A four-state model of the dipole moment μ_z of fulminate, bounded by hand

Fulminate, CNO⁻, is linear, in the order C–N–O along z. It has C–N = 1.19 Å and N–O = 1.25 Å. Take the Coulomb Hamiltonian Ĥ of 6 electrons (16 more are frozen) in 9 orbitals: 7σ² 2π⁴ of Hartree–Fock (RHF) in aug-cc-pVDZ, and the span of their 6 most occupied MP2 natural virtuals. A is the dipole moment μ_z, Σqz over all charges q, about the centre of nuclear charge (in D).

Keep only the RHF determinant Φ and the normalized parts 2π² → 3π² of ĤΦ, 2π → 3π of AΦ and 7σ 2π → 3π 8σ of ĤΦ. In that order, rounding defines a finite model. With rows separated by semicolons, the energy above Φ's, in 0.01 Eh, is
H = [0, 23, 0, 13; 23, 123, 20, 15; 0, 20, 65, 8; 13, 15, 8, 143],
and A = 0.984 + 0.1B, with
B = [0, 0, 68, 0; 0, 88, 83, 0; 68, 83, 44, −10; 0, 0, −10, 56].
Enclose ⟨B⟩ in the lowest eigenvector ψ of H, whose eigenvalue is E₀. Bounds are rounded outwards.

The bounds on s² and 2sΔ, and the second proof's energy U, are rounded up before they are used. Widths and the percentage come from the printed numbers.

Without its first row and column, H has Gershgorin discs that start at 123 − 20 − 15 = 88, 65 − 20 − 8 = 37 and 143 − 15 − 8 = 120. By interlacing, its second eigenvalue is at least β = 37. The discs of B give −117 ≤ B ≤ 205. A trial vector with mean energy U and variance σ² is within an angle of ψ whose sine s obeys s² ≤ σ²/(σ² + (β − U)²). If B has mean b and variance Δ² in it, splitting ψ along and across it gives b − 2sΔ − s²(b + 117) ≤ ⟨B⟩ ≤ b + 2sΔ + s²(205 − b).

Φ itself has U = b = 0, σ² = 23² + 13² = 698 and Δ² = 68² = 4624. So s² ≤ 698/(698 + 37²) ≈ 0.338, 2sΔ ≤ 79.1, and ⟨B⟩ lies in [−119, 149].

First-order perturbation theory gives (1, −23/123, 0/65, −13/143), and 20 times that rounds to v = (20, −4, 0, −2). Then v·v = 420, Hv = (−118, −62, −96, −86) and Bv = (0, −352, 1048, −112), so U = −1940/420 ≈ −4.6190, σ² = 34380/420 − U² ≈ 60.522, b = 1632/420 ≈ 3.886 and Δ² = 1234752/420 − b² ≈ 2925. So s² ≤ 60.522/(60.522 + 41.619²) ≈ 0.0338, 2sΔ ≤ 19.9, and ⟨B⟩ lies in [−21, 31].

Correcting each entry but the first by its residual over H_ii − U gives (20, −4 + 80.5/127.6, 96/69.6, −2 + 95.2/147.6), and 5 times that rounds to v = (100, −17, 7, −7). Then v·v = 10387, Hv = (−482, 244, 59, 100) and Bv = (476, −915, 5767, −462), so U = −52635/10387 ≈ −5.06739, σ² = 305341/10387 − U² ≈ 3.7180, b = 106758/10387 ≈ 10.278 and Δ² = 34535534/10387 − b² ≈ 3219. So s² ≤ 3.7180/(3.7180 + 42.067²) ≈ 0.00210, 2sΔ ≤ 5.21, and ⟨B⟩ lies in [4, 16].

A second proof needs no gap. If H + λB − L is positive, its mean in ψ gives λ⟨B⟩ ≥ L − E₀ ≥ L − U, with U = −5.067 from the last v. Each L is just under the lowest eigenvalue of H + λB, found numerically, at the best of 12 round λ of each sign. For λ = 0.02 and L = −4.927 that matrix is [4.927, 23, 1.36, 13; 23, 129.687, 21.66, 15; 1.36, 21.66, 70.807, 7.8; 13, 15, 7.8, 149.047]. Eliminating from the last row up, exactly but shown rounded, leaves [3.7931, 21.6917, 0.6797; 21.6917, 128.1774, 20.875; 0.6797, 20.875, 70.3988], then [3.7866, 21.4901; 21.4901, 121.9874], and finally 3.7866 − 21.4901²/121.9874 ≈ 0.0007. All pivots are positive, so ⟨B⟩ ≥ (−4.927 + 5.067)/0.02 = 7.

For λ = −0.02 and L = −5.301 that matrix is [5.301, 23, −1.36, 13; 23, 126.541, 18.34, 15; −1.36, 18.34, 69.421, 8.2; 13, 15, 8.2, 147.181]. Eliminating from the last row up, exactly but shown rounded, leaves [4.1528, 21.6751, −2.0843; 21.6751, 125.0123, 17.5043; −2.0843, 17.5043, 68.9641], then [4.0898, 22.2041; 22.2041, 120.5694], and finally 4.0898 − 22.2041²/120.5694 ≈ 0.0006. All pivots are positive, so ⟨B⟩ ≤ (−5.301 + 5.067)/(−0.02) = 11.7.

The second proof's interval is 2.6 times narrower than the first proof's best. Together they put ⟨B⟩ in [7, 11.7], and this model's ⟨A⟩ in [1.684, 2.154] D. Diagonalization (uncertified) gives E₀ = −5.094, a second eigenvalue of 59.4 against β = 37, and ⟨B⟩ = 9.355, of whose size the width is 50%. With all ¹A₁ states of these orbitals, ⟨A⟩ would be 1.64; the bounds cover neither the truncation nor the rounding.